Choosing N-representability conditions beyond P, Q and G: 7 electrons in 6 orbitals of SiC⁻ at 2.30 Å

SiC⁻, with its nuclei 2.30 Å apart along z. We keep 7 electrons in 6 localized ROHF/cc-pVDZ orbitals of the doublet, and freeze the other 14. Filled in the mean field: 1 = s(Si), 2 = πx(Si–C), 3 = πy(Si–C). Half filled: 4 = σ(Si–C). Empty: 5 = πx*(Si–C), 6 = πy*(Si–C).

H = Σ h_pq E_pq + ½ Σ (pq|rs)(E_pq E_rs − δ_qr E_ps), where E_pq = a_p†a_q + b_p†b_q, and a and b annihilate up and down electrons. Our bounds are for this finite model, defined by these rounded integrals, with h_pq = h_qp, (pq|rs) = (qp|rs) = (rs|pq) and all others zero. All energies are in millihartree.
h11 = −1986, h22 = −1721, h33 = −1721, h44 = −1884, h55 = −1731, h66 = −1731, h14 = −113, h25 = 90, h36 = 90
(11|11) = 404, (11|22) = 276, (11|33) = 276, (11|44) = 248, (11|55) = 282, (11|66) = 282, (22|22) = 308, (22|33) = 283, (22|44) = 320, (22|55) = 328, (22|66) = 304, (33|33) = 308, (33|44) = 320, (33|55) = 304, (33|66) = 328, (44|44) = 450, (44|55) = 365, (44|66) = 365, (55|55) = 374, (55|66) = 343, (66|66) = 374
(12|12) = 37, (13|13) = 37, (14|14) = 32, (15|15) = 38, (16|16) = 38, (23|23) = 12, (24|24) = 14, (25|25) = 119, (26|26) = 11, (34|34) = 14, (35|35) = 11, (36|36) = 119, (45|45) = 16, (46|46) = 16, (56|56) = 15
(11|14) = −27, (11|25) = 74, (11|36) = 74, (22|14) = 23, (22|25) = −36, (22|36) = −34, (33|14) = 23, (33|25) = −34, (33|36) = −36, (44|14) = 52, (44|25) = −102, (44|36) = −102, (55|14) = 25, (55|25) = −68, (55|36) = −61, (66|14) = 25, (66|25) = −61, (66|36) = −68
(12|15) = 36, (12|24) = 3, (12|45) = −6, (13|16) = 36, (13|34) = 3, (13|46) = −6, (14|25) = −34, (14|36) = −34, (15|24) = −3, (15|45) = −4, (16|34) = −3, (16|46) = −4, (23|26) = −1, (23|35) = −1, (23|56) = 12, (24|45) = −9, (25|36) = 97, (26|35) = 11, (26|56) = −3, (34|46) = −9, (35|56) = −3

How cheaply can we bound the energy E of the lowest doublet to within 3? The variational 2-RDM (two-electron reduced density matrix) lower bound, or bootstrap, is a semidefinite program. Its unknowns are the one- and two-body moments (expectation values), and it minimizes ⟨H⟩ under conditions that the true state meets. The moments that it finds, the minimizer, need not be those of any state. They can be taken real, and averaged over spin rotations and the changes of orbitals' signs that leave H unchanged. For an open shell, averaging over rotations makes the program smaller but the bound weaker. We start with the sum rules ⟨N⟩ = 7, ⟨E_pq N⟩ = 7⟨E_pq⟩ and ⟨S²⟩ = ¾, and with ⟨O†O⟩ ≥ 0 for every O that removes two electrons (the P condition), adds two (Q) or moves one (G). At each step we try further conditions, going on to larger ones, up to a limit, if none gains much. We shortlist them by their results, and from that list keep the cheapest that meets the target, or else the cheapest that gains at least three quarters as much as the best.

For orbital 1, say, α1 = a1†a1, β1 = b1†b1, α1′ = 1 − α1, n1 = E11, m1 = 2 − n1, q1 = n1 − 1, S1 is its spin, and s1 projects on single occupation. A configuration lists the number of electrons in each orbital. The upper bound comes from a truncated configuration-interaction (CI) trial state, here CI with a fixed number of electrons in each group of orbitals (3 in {1,4}, 2 in {2,5}, 2 in {3,6}), at −6957.01. Its main configurations, with their weights rounded down, are 222100 69.3%, 202120 7.5%, 220102 7.5%, 211111 5.8%, 212110 3.2%, 221101 3.2%. We build several such states with the help of full CI, which is affordable here, and pick one with a small error. Full CI also guides the search, by showing how much is left to gain. Numbers are computed in floating point unless they are called proved. Proved bounds are rounded outwards. Unproved energies and gains can be off by 1 in their last digit, as we round them so that they add up. Working uses the printed numbers, an expectation value given without working uses the unrounded moments, and a 0 may be a small number rounded.

Step 1. P, Q and G give −6971.42, which leaves a gap of 14.41. We show a few of the moments, rounded, in units of 10⁻⁴. We mostly pick ones that differ a lot from the trial state's, or that a test below depends on.
moment | meaning | trial state | minimizer
q4 | excess electrons in σ(Si–C) | 42 | 675
s4 | σ(Si–C) singly occupied | 9958 | 9296
m3n6 | holes in πy(Si–C) times electrons in πy*(Si–C) | 4981 | 5070
q4n5 | excess electrons in σ(Si–C) times electrons in πx*(Si–C) | 31 | −318
q4n6 | excess electrons in σ(Si–C) times electrons in πy*(Si–C) | 31 | −318
S2·S4 | spin correlation of πx(Si–C) and σ(Si–C) | −225 | 2
E52E63 | electrons from πx(Si–C) to πx*(Si–C) and from πy(Si–C) to πy*(Si–C) | −2623 | −4500
Against the trial state, the minimizer changes the terms of H that move no electrons by +10.3. Among the others, it saves most on moving two electrons from πx(Si–C) and πy(Si–C) to πx*(Si–C) and πy*(Si–C) (−33.0).

Erdahl's T1 condition is ⟨O†O + OO†⟩ ≥ 0 for any sum O of products of three annihilators. The three-body terms cancel. T2 is like T1, but for products of a creator followed by two annihilators. The negative eigenvalues of the whole T1 matrix, over spin orbitals, add up to −5598 in those units, with most weight on products of the orbitals 235 (15%), 236 (15%), 245 (14%) and 346 (14%). Those of T2 add up to −20959, led by 5†36 (7%), 6†25 (7%), 5†25 (6%) and 6†36 (6%).

To find the numbered tests, we scan thousands of simple inequalities at the minimizer, and pick a few that it breaks, favouring short ones with a large estimated gain.

(1) This tests the amplitude for moving an electron from πx(Si–C) to πx*(Si–C) with the T1 operators u = a2b4a5, v = a2b2a4 and w = a4a5b5, writing (u,v) for ⟨u†v + vu†⟩.
(u,u) = ⟨α2β4α5 + α2′β4′α5′⟩ = ⟨α2′ − α2′β4 − α2′α5 + β4α5⟩ = 1587 − 794 − 1323 + 650 = 120
(v,v) = ⟨α2β2α4 + α2′β2′α4′⟩ = ⟨α4 + α2′β2′ − α2′α4 − β2′α4⟩ = 5337 + 1033 − 793 − 794 = 4783
(w,w) = ⟨α4α5β5 + α4′α5′β5′⟩ = ⟨1 − α4 − α5 − β5 + α4α5 + α4β5 + α5β5⟩ = 10000 − 5337 − 1440 − 1440 + 631 + 650 + 1112 = 4176
(u,v) = ⟨a5†b4†b2a4⟩ = 1133
(u,w) = ⟨−a4†b5†b4a2⟩ = −1133
(v,w) = ⟨a5†b5†b2a2⟩ = −2878
For O = 6u − v + w, (O,O) = 36(120) + 4783 + 4176 − 12(1133) + 12(−1133) − 2(−2878) = −8157, which is impossible. The trial state gives 3303.

(2) X = β4 + α6 + β6 − α1′ − α3′ − β3′ takes integer values, so X(X − 1) ≥ 0.
⟨½X(X − 1)⟩ = ⟨α1′ + α3′ + β3′ + α1′α3′ + α1′β3′ − α1′β4 − α1′α6 − α1′β6 + α3′β3′ − α3′β4 − β3′β4 − α3′α6 − β3′α6 − α3′β6 − β3′β6 + β4α6 + β4β6 + α6β6⟩ = 43 + 1587 + 1587 + 11 + 12 − 39 − 25 − 25 + 1033 − 794 − 793 − 1323 − 1212 − 1212 − 1323 + 650 + 631 + 1112 = −80, which is impossible. The trial state gives 0.

T2′ extends T2 by letting each of its two squares add its own single annihilators, on any of the same orbitals, to O. Three sets in braces give the orbitals for each of O's three factors. Doublet or quartet limits O to that spin. We can ask that a few orbitals have a positive reduced density matrix, with only the electron numbers and spins that the other orbitals can complete. Its higher moments are new unknowns, shared with any other condition on those orbitals.
A condition's cost is its number of Lagrange multipliers: one for an equation or inequality, and r(r + 1)/2 for each spin block with r rows, which makes 2034 for P, Q and G. Its least eigenvalue is that of its matrix at the current minimizer, in the moments' units, with a row for each distinct product of operators. Its gain is the rise in the bound when we add it and solve again. A density matrix has a row for each allowed state. Higher moments are chosen to make the least eigenvalue as large as possible, even where kept conditions share them.
To search for good orbitals for a type of condition, we estimate the gains of many choices, solve with up to three of the most promising, and list the best. Other candidates may just take the orbitals of a numbered test. In all we solve with 13 conditions, and list 7.
condition | cost | least eigenvalue | gain
(2) alone | 1 | – | 0.19
(1) for every choice of orbitals | 60 | – | 1.94
density matrix of {2,4,5} | 104 | −36 | 1.31
T1 on {4}{2,5,6}{3,5,6} | 126 | −384 | 3.00
quartet T1 | 210 | −70 | 0.40
T2 on {5,6}†{5,6}{2,3,6} | 308 | −266 | 1.56
T2′ on {5,6}†{2,3}{5,6} | 336 | −275 | 1.54
We keep T1 on {4}{2,5,6}{3,5,6}, and the gap falls to 11.41.

Step 2.
moment | meaning | trial state | minimizer
m2q4 | holes in πx(Si–C) times excess electrons in σ(Si–C) | 31 | −313
m3q4 | holes in πy(Si–C) times excess electrons in σ(Si–C) | 31 | −313
S2·S6 | spin correlation of πx(Si–C) and πy*(Si–C) | 32 | 256
S3·S5 | spin correlation of πy(Si–C) and πx*(Si–C) | 32 | 256
E52E63 | electrons from πx(Si–C) to πx*(Si–C) and from πy(Si–C) to πy*(Si–C) | −2623 | −4170

The negative eigenvalues of T1 add up to −2706, led by 235 (22%), 236 (22%), 445 (16%) and 446 (16%). Those of T2 add up to −11812, led by 5†36 (6%), 6†25 (6%), 5†25 (5%) and 6†36 (5%).

(3) An orbital that is empty or doubly occupied acts as a spin ½ (Anderson's pseudospin), which adding a pair flips. W = ¼[(n3 − 1)(n4 − 1) + (E34² + E43²)] is a product of the pseudospins of πy(Si–C) and σ(Si–C). It is ¼ or −¾ if neither is singly occupied, and otherwise 0. So W ≤ ¼(1 − s4).
⟨¼(1 − s4) − W⟩ = ⟨¼ − ¼ q4 − ¼ s4 + ¼ m3q4 − ½ E43²⟩ = 2500 − ¼(241) − ¼(9746) + ¼(−313) − ½(53) = −101.5, which is impossible. The trial state gives 7.7.

(4) X = α2′ + α3′ + α4 + β4 − 1 takes integer values, so X(X − 1) ≥ 0.
⟨½X(X − 1)⟩ = ⟨1 − α2′ − α3′ − α4 − β4 + α2′α3′ + α2′α4 + α2′β4 + α3′α4 + α3′β4 + α4β4⟩ = 10000 − 1460 − 1460 − 5121 − 5121 + 48 + 707 + 597 + 707 + 597 + 247 = −259, which is impossible. The trial state gives 283.

Braces limit O to some orbitals.
We solve with 24 conditions, and list 12. From a long list like this one we also drop some at random, but never the best of all.
condition | cost | least eigenvalue | gain
(3) alone | 1 | – | 0.08
(3) for every choice of orbitals | 30 | – | 0.21
(4) for every choice of orbitals | 60 | – | 0.10
(1) for every choice of orbitals | 60 | – | 0.08
density matrix of {2,3,4} | 104 | −15 | 0.22
density matrix of {3,5,6} | 104 | −13 | 0.33
T2′ on {2,5}†{3}{3,6} | 108 | −190 | 0.46
T1 on {2,3,5,6} | 220 | −258 | 1.12
T1 on {2,3,6}{2,3,6}{2,4,5} | 328 | −258 | 1.14
T2 on {2,3,5,6}†{2,3}{5,6} | 664 | −226 | 0.88
density matrix of {2,3,5,6} | 846 | −7.9 | 3.47
T1 on {2,3,4,5,6} | 875 | −260 | 1.75
The last addition has cut the gain of (1) for every choice of orbitals from 1.94 to 0.08. We keep the density matrix of {2,3,5,6}, and the gap falls to 7.94.

Step 3.
moment | meaning | trial state | minimizer
S2·S4 | spin correlation of πx(Si–C) and σ(Si–C) | −225 | −77
S2·S5 | spin correlation of πx(Si–C) and πx*(Si–C) | 39 | −70
S3·S4 | spin correlation of πy(Si–C) and σ(Si–C) | −225 | −77
E51² | a pair from s(Si) to πx*(Si–C) | 0 | −827
E52E63 | electrons from πx(Si–C) to πx*(Si–C) and from πy(Si–C) to πy*(Si–C) | −2623 | −3136

The negative eigenvalues of T1 add up to −684, led by 245 (16%), 346 (16%), 255 (6%) and 366 (6%). Those of T2 add up to −3324, led by 1†14 (6%), 1†12 (5%), 1†13 (5%) and 1†15 (5%).

We solve with 21 conditions, and list 11.
condition | cost | least eigenvalue | gain
quartet T1 | 210 | 65 | 0.00
T1 on {1,3,4,6} | 220 | −62 | 0.21
T2′ on {1,4}†{1,3,4}{1,4,6} | 744 | −44 | 0.31
density matrix of {1,3,4,6} | 846 | −2.0 | 1.00
T1 on {2,3,4,5,6} | 875 | −58 | 0.34
T2 on {1,4}†{1,4}{1,2,3,5,6} | 912 | −43 | 0.43
T2′ on {1,3,4}†{1,3,4}{1,4,6} | 1446 | −44 | 0.38
density matrices of {1,2,4,5} and {1,3,4,6} | 1692 | −2.0 | 1.91
all of T1 | 2695 | −71 | 0.89
quartet T2 | 4095 | −45 | 0.89
T2 on {1,2,3,4,5,6}†{1,4}{1,2,3,4,5,6} | 8745 | −189 | 1.85
We keep the density matrices of {1,2,4,5} and {1,3,4,6}, and the gap falls to 6.03.

Step 4.
moment | meaning | trial state | minimizer
S2·S4 | spin correlation of πx(Si–C) and σ(Si–C) | −225 | −100
S2·S5 | spin correlation of πx(Si–C) and πx*(Si–C) | 39 | −59
S3·S4 | spin correlation of πy(Si–C) and σ(Si–C) | −225 | −100
E41E52 | electrons from s(Si) to σ(Si–C) and from πx(Si–C) to πx*(Si–C) | 512 | 871
E52E63 | electrons from πx(Si–C) to πx*(Si–C) and from πy(Si–C) to πy*(Si–C) | −2623 | −3240
Against the trial state, the minimizer changes the terms of H that move no electrons by +5.1. Among the others, it saves most on moving two electrons from πx(Si–C) and πy(Si–C) to πx*(Si–C) and πy*(Si–C) (−11.6).

The negative eigenvalues of T1 add up to −109, led by 245 (37%), 346 (37%), 225 (4%) and 336 (4%). Those of T2 add up to −784, led by 2†24 (13%), 3†34 (13%), 5†45 (12%) and 6†46 (12%).

We solve with 7 conditions, and list 6.
condition | cost | least eigenvalue | gain
quartet T1 | 210 | 71 | 0.00
density matrix of {2,3,4,6} | 846 | −1.5 | 0.40
all of T1 | 2695 | −43 | 0.27
T2′ on {2,3,5,6}†{2,4}{3,4,5,6} | 2891 | −120 | 0.57
all of T2 | 27531 | −122 | 1.03
all of T2′ | 30201 | −126 | 2.42
We keep all of T2′, and the gap falls to 3.61.

We stop here, as the conditions have grown too costly.

These four additions cost 32865, and fall short of the target. Leaving out each addition in turn would lose 0.00, 1.29, 0.09 and 2.42. For comparison, P, Q and G would leave 8.97 with all of T1 at a cost of 2695, or 4.95 with all of T2′ at a cost of 30201.

For the member of the multiplet with Sz = S, which S₊ annihilates, instead of the average over rotations, P, Q and G alone would cost 5772 and leave an energy gap of 9.87.

For the conditions that we kept, the Lagrange multipliers write H as a constant plus terms with nonnegative expectation values (a sum-of-squares certificate, too long to print). Rounding them and the trial state, checking in exact arithmetic and rounding the result outwards proves −6960.63 ≤ E ≤ −6957.01.
Evaluating the certificate in the trial state shows where the remaining gap is, rounded so as to add up: 0.29 in Q, 0.33 in G, 0.58 in the density matrix of {2,3,5,6}, 0.16 in the density matrices of {1,2,4,5} and {1,3,4,6} and 2.25 in all of T2′. The other conditions have under 0.01 each. Full CI gives −6958.68, so 1.67 of the gap is the trial state's own error.